BH⁵⁺ at a bond length of 0.5: from a local energy fitted at a few configurations to a proof

An electron moves around two fixed nuclei on the z axis: A, of charge 5, at z = −0.25, and B, of charge 1, at z = 0.25. The boron nucleus is A, not B. The electron's distances are a from A and b from B. E is the ground-state energy. In atomic units, without the constant Coulomb energy between A and B,
  H = −∇²/2 + V, with V = −5/a − 1/b.
A large variational calculation gives E ≈ −14.4994 (computed), and the continuum starts at 0. The task is to prove a lower bound without a basis set.

The configurations are |a − b| ≤ 0.5 ≤ a + b. Let c = (a² + b² − 0.25)/(2ab), the cosine of the angle between the directions to A and B. The lowest state is unique and has no nodes, so it is a function of a and b. With Δ = ∇²,
  |∇a|² = 1, |∇b|² = 1, ∇a·∇b = c, Δa = 2/a, Δb = 2/b.

The local energy of φ = exp(−S) is
  W = Hφ/φ = V + ΔS/2 − |∇S|²/2.
For any state ψ of this form, integration by parts gives ⟨ψ|H − W|ψ⟩ = ∫|∇ψ − ψ∇φ/φ|²/2 ≥ 0, so E ≥ inf W (Barta's inequality). Here S must be finite inside the region. It may have cusps, but no kink across a surface, which would add a delta function to W. It is easy to choose the coefficients that maximize the lowest W on a sample of configurations, but that proves nothing, since the optimum tends to push W down wherever it is not sampled. So minimize W numerically to find a counterexample, a simple configuration where W is lower, add it to the sample, and optimize again. The coefficients are rounded one at a time, optimizing the rest again. Rounding can lower W a little. The final bound is a round number just below inf W, and its gap to E comes from the printed numbers. Where W can diverge, the constraint is that its leading coefficient is not negative. Limits are for ε → 0⁺.

Take S = αa + βb + γ ln(1.5 + a − b) + δ(a − b)³ + η ln(0.3 + a + b), for which
  ∂S/∂a = α + 3δ(a − b)² + η/(0.3 + a + b) + γ/(1.5 + a − b),
  ∂S/∂b = β − 3δ(a − b)² + η/(0.3 + a + b) − γ/(1.5 + a − b),
  ΔS = 2α/a + 6δ(a − b)²/a + 2β/b − 6δ(a − b)²/b + 12δ(a − b) − 12δc(a − b) + 2η/(a(0.3 + a + b)) + 2η/(b(0.3 + a + b)) − 2η/(0.3 + a + b)² − 2ηc/(0.3 + a + b)² + 2γ/(a(1.5 + a − b)) − 2γ/(b(1.5 + a − b)) − 2γ/(1.5 + a − b)² + 2γc/(1.5 + a − b)².
The last three terms of S were picked by scanning about 30 simple ones, with constants sized from the variational wave function. That scan already optimized S over all configurations, and proved E ≥ −14.522 with
  S = 3.7315a + 1.6252b + 1.71 ln(1.5 + a − b) − 0.443(a − b)³ − 0.08 ln(0.3 + a + b).
Here the coefficients are found again from a sample, and the known optimum's gap to E sets how finely to round, and when to stop.

Begin with a sample of typical configurations, drawn at random from the variational wave function and moved to the nearest points of a coarse grid:
  a = 0.3, b = 0.4 (on the side of A): W = −0.5α² − 5αγ/7 − 0.03αδ − αη − 0.5β² + 5βγ/7 + 0.03βδ − βη − 25γ²/49 − 3γδ/70 − 0.0009δ² − η² + 10α/3 + 2.5β + 25γ/294 − 0.575δ + 29η/6 − 115/6
  a = 0.9, b = 0.8 (on the side of B): W ≈ −6.806 + 1.111α + 1.25β − 0.1519γ + 0.09583δ + 0.7222η − (0.7071α + 0.5893β + 0.07366γ + 0.003536δ + 0.6482η)² − (0.3909β − 0.2443γ − 0.01173δ + 0.1954η)²
  a = 0.05, b = 0.45 (between A and B, on the side of A): W ≈ −102.222 + 20α + 2.22222β + 14.5087γ + 3.73333δ + 27.7778η − (0.707107α − 0.707107β + 1.28565γ + 0.678823δ)²
  a = 0.3, b = 0.6 (on the side of A): W ≈ −18.333 + 3.3333α + 1.6667β + 1.0802γ − 0.35δ + 3.0864η − (0.70711α + 0.39284β + 0.26189γ + 0.084853δ + 0.91662η)² − (0.58794β − 0.48995γ − 0.15875δ + 0.48995η)²
  a = 0.24, b = 0.34 (on the side of A): W ≈ −23.775 + 4.1667α + 2.9412β + 0.12505γ − 0.84559δ + 7.3935η − (0.70711α − 0.33276β + 0.74276γ + 0.031196δ + 0.4254η)² − (0.62392β − 0.44566γ − 0.018718δ + 0.709η)²
  a = 0.6, b = 0.1 (on the axis, on the side of B): W = −α²/2 − αβ − 2αη − β²/2 − 2βη − 2η² + 5α/3 + 10β − 25γ/6 − 25δ/4 + 29η/3 − 55/3

Round 1. The best coefficients for the sample are about η = 3.07, δ = −5.713, γ = −8.57, β = −9.1387 and α = 8.8374, and the lowest W in it is then −10.948. That is above the computed E, so W must be lower somewhere else.
A counterexample is a = ε, b = 0.5 + ε (at A), where
  εW → α + γ + 3δ/4 + 5η/4 − 5.
With these coefficients that is −5.2, so W → −∞. Add it to the sample.

Round 2. The best coefficients for the sample are about η = −0.0817, δ = −0.449, γ = 1.69, β = 1.6127 and α = 3.7489, and the lowest W in it is then −14.503.
A counterexample is a = 0.0015, b = 0.4985 (between A and B, on the side of A), where
  W ≈ −3335.3394 + 666.66667α + 2.0060181β + 660.68458γ + 486.56749δ + 835.84086η − (0.70710678α − 0.70710678β + 1.4099836γ + 1.0479704δ)².
With these coefficients that is −14.754. Add it to the sample.

Round 3. The best coefficients for the sample are about η = −0.0819, δ = −0.448, γ = 1.689, β = 1.612 and α = 3.7499, and the lowest W in it is then −14.503.
A counterexample is a = 0.01, b = 0.49 (between A and B, on the side of A), where
  W ≈ −502.041 + 100α + 2.04082β + 94.1161γ + 61.9494δ + 127.551η − (0.707107α − 0.707107β + 1.38648γ + 0.977504δ)².
With these coefficients that is −14.665. Add it to the sample.

Round 4. The best coefficients for the sample are about η = −0.0825, δ = −0.447, γ = 1.694, β = 1.6163 and α = 3.7471, and the lowest W in it is then −14.506.
A counterexample is a = 0.02, b = 0.48 (between A and B, on the side of A), where
  W ≈ −252.083 + 50α + 2.08333β + 44.2246γ + 24.8975δ + 65.1042η − (0.707107α − 0.707107β + 1.35982γ + 0.897743δ)².
With these coefficients that is −14.566. Add it to the sample.

Round 5. The best coefficients for the sample are about η = −0.078, δ = −0.451, γ = 1.686, β = 1.6063 and α = 3.7513, and the lowest W in it is then −14.507.
A counterexample is a = 0.2, b = 0.7 (on the axis, on the side of A), where
  W = −α²/2 − αβ − 5αη/3 − β²/2 − 5βη/3 − 25η²/18 + 5α + 10β/7 + 25γ/7 + 75δ/28 + 250η/63 − 185/7.
With these coefficients that is −14.537. Add it to the sample.

Round 6. The best coefficients for the sample are about η = −0.083, δ = −0.445, γ = 1.696, β = 1.6181 and α = 3.7465, and the lowest W in it is then −14.509.
A counterexample is a = 0.8, b = 0.3 (on the axis, on the side of B), where
  W ≈ −9.5833 + 1.25α + 3.3333β − 1.0417γ − 1.5625δ + 2.2534η − (0.70711α + 0.70711β + 1.0102η)².
With these coefficients that is −14.525. Add it to the sample.

Round 7. The best coefficients for the sample are about η = −0.083, δ = −0.45, γ = 1.712, β = 1.6306 and α = 3.7342, and the lowest W in it is then −14.510.
A counterexample is a = 0.03, b = 0.47 (between A and B, on the side of A), where
  W ≈ −168.794 + 33.3333α + 2.12766β + 27.6593γ + 12.8443δ + 44.3262η − (0.707107α − 0.707107β + 1.33416γ + 0.821375δ)².
With these coefficients that is −14.531. Add it to the sample.

Round 8. The best coefficients for the sample are about η = −0.082, δ = −0.451, γ = 1.712, β = 1.6297 and α = 3.734, and the lowest W in it is then −14.511.
A counterexample is a = 0.4, b = 0.8 (on the side of A), where
  W ≈ −13.75 + 2.5α + 1.25β + 1.0201γ + 0.2625δ + 1.6736η − (0.70711α + 0.60767β + 0.090397γ + 0.04773δ + 0.87652η)² − (0.36158β − 0.32871γ − 0.17356δ + 0.24105η)².
With these coefficients that is −14.525. Add it to the sample.

Round 9. The best coefficients for the sample are about η = −0.075, δ = −0.444, γ = 1.699, β = 1.6135 and α = 3.7336, and the lowest W in it is then −14.512.
A counterexample is a = 0.16, b = 0.6 (on the side of A), where
  W ≈ −32.917 + 6.25α + 1.6667β + 4.0625γ + 1.8865δ + 5.95η − (0.70711α + 0.49939β + 0.19596γ + 0.12064δ + 1.1382η)² − (0.50061β − 0.47227γ − 0.29075δ + 0.47227η)².
With these coefficients that is −14.532. Add it to the sample.

Round 10. The best coefficients for the sample are about η = −0.081, δ = −0.445, γ = 1.707, β = 1.6234 and α = 3.7355, and the lowest W in it is then −14.516.
A counterexample is a = 0.23, b = 0.27 (between A and B, on the side of A), where
  W ≈ −25.443 + 4.3478α + 3.7037β − 0.49708γ − 0.47691δ + 10.064η − (0.70711α − 0.70711β + 0.96864γ + 0.0067882δ)².
With these coefficients that is −14.525. Add it to the sample.

Round 11. The best coefficients for the sample are about η = −0.0799, δ = −0.442, γ = 1.71, β = 1.6257 and α = 3.7314, and the lowest W in it is then −14.516.
A counterexample is a = 0.3, b = 0.7 (on the side of A), where
  W ≈ −18.095 + 3.3333α + 1.4286β + 1.5545γ + 0.4δ + 2.6064η − (0.70711α + 0.55558β + 0.13775γ + 0.072731δ + 0.9713η)² − (0.43741β − 0.39764γ − 0.20996δ + 0.33647η)².
With these coefficients that is −14.522. Add it to the sample.

Round 12. The best coefficients for the sample are about η = −0.078, δ = −0.441, γ = 1.706, β = 1.62 and α = 3.732, and the lowest W in it is then −14.519.
A counterexample is a = 0.21, b = 0.62 (on the side of A), where
  W ≈ −25.4 + 4.76α + 1.61β + 2.62γ + 0.814δ + 4.32η − (0.707α + 0.485β + 0.204γ + 0.112δ + 1.05η)² − (0.515β − 0.472γ − 0.26δ + 0.456η)².
With these coefficients that is −14.522. Add it to the sample.

Round 13. The best coefficients for the sample are about η = −0.0808, δ = −0.442, γ = 1.701, β = 1.6192 and α = 3.7392, and the lowest W in it is then −14.520.
A counterexample is a = 0.5 + ε, b = ε (at B), where
  εW → β − γ/2 − 3δ/4 + 5η/4 − 1.
With these coefficients that is −0.00080, so W → −∞. Add it to the sample.

Round 14. The best coefficients for the sample are about η = −0.0808, δ = −0.443, γ = 1.702, β = 1.62 and α = 3.7385, and the lowest W in it is then −14.520.
A counterexample is a = 0.04, b = 0.46 (between A and B, on the side of A), where
  W ≈ −127.174 + 25α + 2.17391β + 19.4206γ + 7.03957δ + 33.9674η − (0.707107α − 0.707107β + 1.30946γ + 0.748402δ)².
With these coefficients that is −14.526. Add it to the sample.

Round 15. The best coefficients for the sample are about η = −0.0805, δ = −0.444, γ = 1.7, β = 1.618 and α = 3.7402, and the lowest W in it is then −14.520.
No configuration is much lower now. With S = 3.7402a + 1.618b + 1.7 ln(1.5 + a − b) − 0.444(a − b)³ − 0.0805 ln(0.3 + a + b), the inequality W ≥ −14.523, with its denominators cleared, was verified rigorously for all configurations by Bernstein subdivision. That proves E ≥ −14.523, which leaves a gap of 0.024 to the computed E. This bound is worse than the −14.522 that the scan had already proved. Without rounding, the lowest W in the sample could reach −14.520 (computed). So no coefficients can give more than about that, and the rest of the gap needs more terms.